Three lower bounds compared for a linear rotor in an axial field

(a) A linear rotor has H = L² + V with V = 2 cos θ + cos²θ, in units of its rotational constant. E₀ is its lowest energy with L_z = 2. Bound E₀ by a solvable potential, by a factorization and by Temple's inequality.
(b) As in (a), with V = 2 cos θ + 16 cos²θ.

Bounds are rounded outwards (lower ones down, upper ones up), and energy variances are rounded up. Gaps, percentages and ratios of misses come from the rounded numbers as printed.

(a) Writing ψ = f(θ) sin²θ e^(2iϕ) turns H into −∇² + V on f, where ∇²f = f″ + 5f′ cot θ, with weight sin⁵θ, and V gains the constant 6. With c = cos θ ∈ [−1, 1] and the constant 6 included, V = c² + 2c + 6.

Without V, level n is n(n + 5). Since
  V − 5 = c² + 2c + 1 = (c + 1)² ≥ 0
min–max gives E₀ ≥ 5.

For real W(θ), integrating ‖f′ + Wf‖² by parts gives H = A†A + U, with A = d/dθ + W and U = V + div W − W², where div W = W′ + 5W cot θ. As A†A ≥ 0, E₀ ≥ inf U, and a number lies under U if the difference can be written with no negative term. With W = a sin θ, U = (a² + 1)c² + (6a + 2)c + 6 − a², and inf U is largest near a = −0.298. For W = −(1/4) sin θ,
  div W = −3c/2 and W² = 1/16 − c²/16
  U = 17c²/16 + c/2 + 95/16
  U − 47/8 = 17c²/16 + c/2 + 1/16 = (17/16)(c + 4/17)² + 1/272 ≥ 0
so E₀ ≥ 47/8 = 5.875.

Let E₁ be the next level in this sector. Without V, level n is n(n + 5). Since
  V − 5 = c² + 2c + 1 = (c + 1)² ≥ 0
min–max gives E₁ ≥ 6 + 5 = 11. If E₁ ≥ ρ, then (H − E₀)(H − ρ) ≥ 0, so a state of mean energy η < ρ and variance σ² gives Temple's bounds η − σ²/(ρ − η) ≤ E₀ ≤ η.

For f = 1 − c/3, (H − 6)f = c²/3 − c³/3. Averaging over the normalized measure, ⟨cⁿ⁺²⟩/⟨cⁿ⟩ = (n + 1)/(n + 7) and odd moments vanish, so ⟨c²⟩ = 1/7, ⟨c⁴⟩ = 1/21 and ⟨c⁶⟩ = 5/231. Then
  ‖f‖² = ⟨c²/9 − 2c/3 + 1⟩ = 1/63 + 1 = 64/63
  (f, (H − 6)f) = ⟨c⁴/9 − 4c³/9 + c²/3⟩ = 1/189 + 1/21 = 10/189
  ‖(H − 6)f‖² = ⟨c⁶/9 − 2c⁵/9 + c⁴/9⟩ = 5/2079 + 1/189 = 16/2079
so η = 6 + (10/189)/(64/63) = 581/96 and σ² = (16/2079)/(64/63) − (5/96)² < 0.00487. Thus E₀ ≥ 581/96 − 0.00487/(11 − 581/96) > 6.05109.

So 6.05109 ≤ E₀ ≤ 6.05209, a gap of 0.014% of the height above the bottom of the well (7.05). Numerically (uncertified) E₀ ≈ 6.051606. On the same scale the lower bounds 5.00000, 5.87500 and 6.05109 miss it by 15%, 2.5% and 0.0073%, and the upper by 0.0069%. Here Temple's inequality comes 0.176606/0.000516 ≈ 342 times closer than the factorization.

(b) With c = cos θ ∈ [−1, 1] and the constant 6 included, V = 16c² + 2c + 6.

Without V, level n is n(n + 5). Since
  V − 95/16 = 16c² + 2c + 1/16 = 16(c + 1/16)² ≥ 0
min–max gives E₀ ≥ 95/16.

With W = (bc + a) sin θ, U = b²c⁴ + 2abc³ + (a² − b² + 7b + 16)c² + (−2ab + 6a + 2)c − a² − b + 6, and inf U is largest near a = −0.213 and b = −1.88. For W = (−93c/50 − 21/100) sin θ,
  div W = −651c²/50 − 63c/50 + 93/50 and W² = −8649c⁴/2500 − 1953c³/2500 + 6831c²/2000 + 1953c/2500 + 441/10000
  U = 8649c⁴/2500 + 1953c³/2500 − 871c²/2000 − 103c/2500 + 78159/10000
  U − 779/100 = (c + 1/3)²[(8649/2500)(c − 41/186)² + 18/625] + (181/45000 − 3c/1000) ≥ 0
so E₀ ≥ 779/100 = 7.79.

Without V, level n is n(n + 5). Since
  V − 47/8 = 16c² + 2c + 1/8 = 16(c + 1/16)² + 1/16 ≥ 0
min–max gives E₁ ≥ 6 + 47/8 = 95/8.

For f = 1 − c/4 − 3c²/4, (H − 8)f = −12c⁴ − 11c³/2 + 13c²/2 + c − 1/2. Averaging over the normalized measure, ⟨cⁿ⁺²⟩/⟨cⁿ⟩ = (n + 1)/(n + 7) and odd moments vanish, so ⟨c²⟩ = 1/7, ⟨c⁴⟩ = 1/21, ⟨c⁶⟩ = 5/231 and ⟨c⁸⟩ = 5/429. Then
  ‖f‖² = ⟨9c⁴/16 + 3c³/8 − 23c²/16 − c/2 + 1⟩ = 3/112 − 23/112 + 1 = 23/28
  (f, (H − 8)f) = ⟨9c⁶ + 57c⁵/8 − 31c⁴/2 − 63c³/8 + 53c²/8 + 9c/8 − 1/2⟩ = 15/77 − 31/42 + 53/56 − 1/2 = −179/1848
  ‖(H − 8)f‖² = ⟨144c⁸ + 132c⁷ − 503c⁶/4 − 191c⁵/2 + 173c⁴/4 + 37c³/2 − 11c²/2 − c + 1/4⟩ = 240/143 − 2515/924 + 173/84 − 11/14 + 1/4 = 1923/4004
so η = 8 + (−179/1848)/(23/28) = 11965/1518 and σ² = (1923/4004)/(23/28) − (179/1518)² < 0.571. Thus E₀ ≥ 11965/1518 − 0.571/(95/8 − 11965/1518) > 7.739.

So 7.790 ≤ E₀ ≤ 7.883, a gap of 1.2% of the height above the bottom of the well (7.92). Numerically (uncertified) E₀ ≈ 7.8587. On the same scale the lower bounds 5.937, 7.790 and 7.739 miss it by 24%, 0.87% and 1.5%, and the upper by 0.31%. Here the factorization comes 0.1197/0.0687 ≈ 1.7 times closer than Temple's inequality.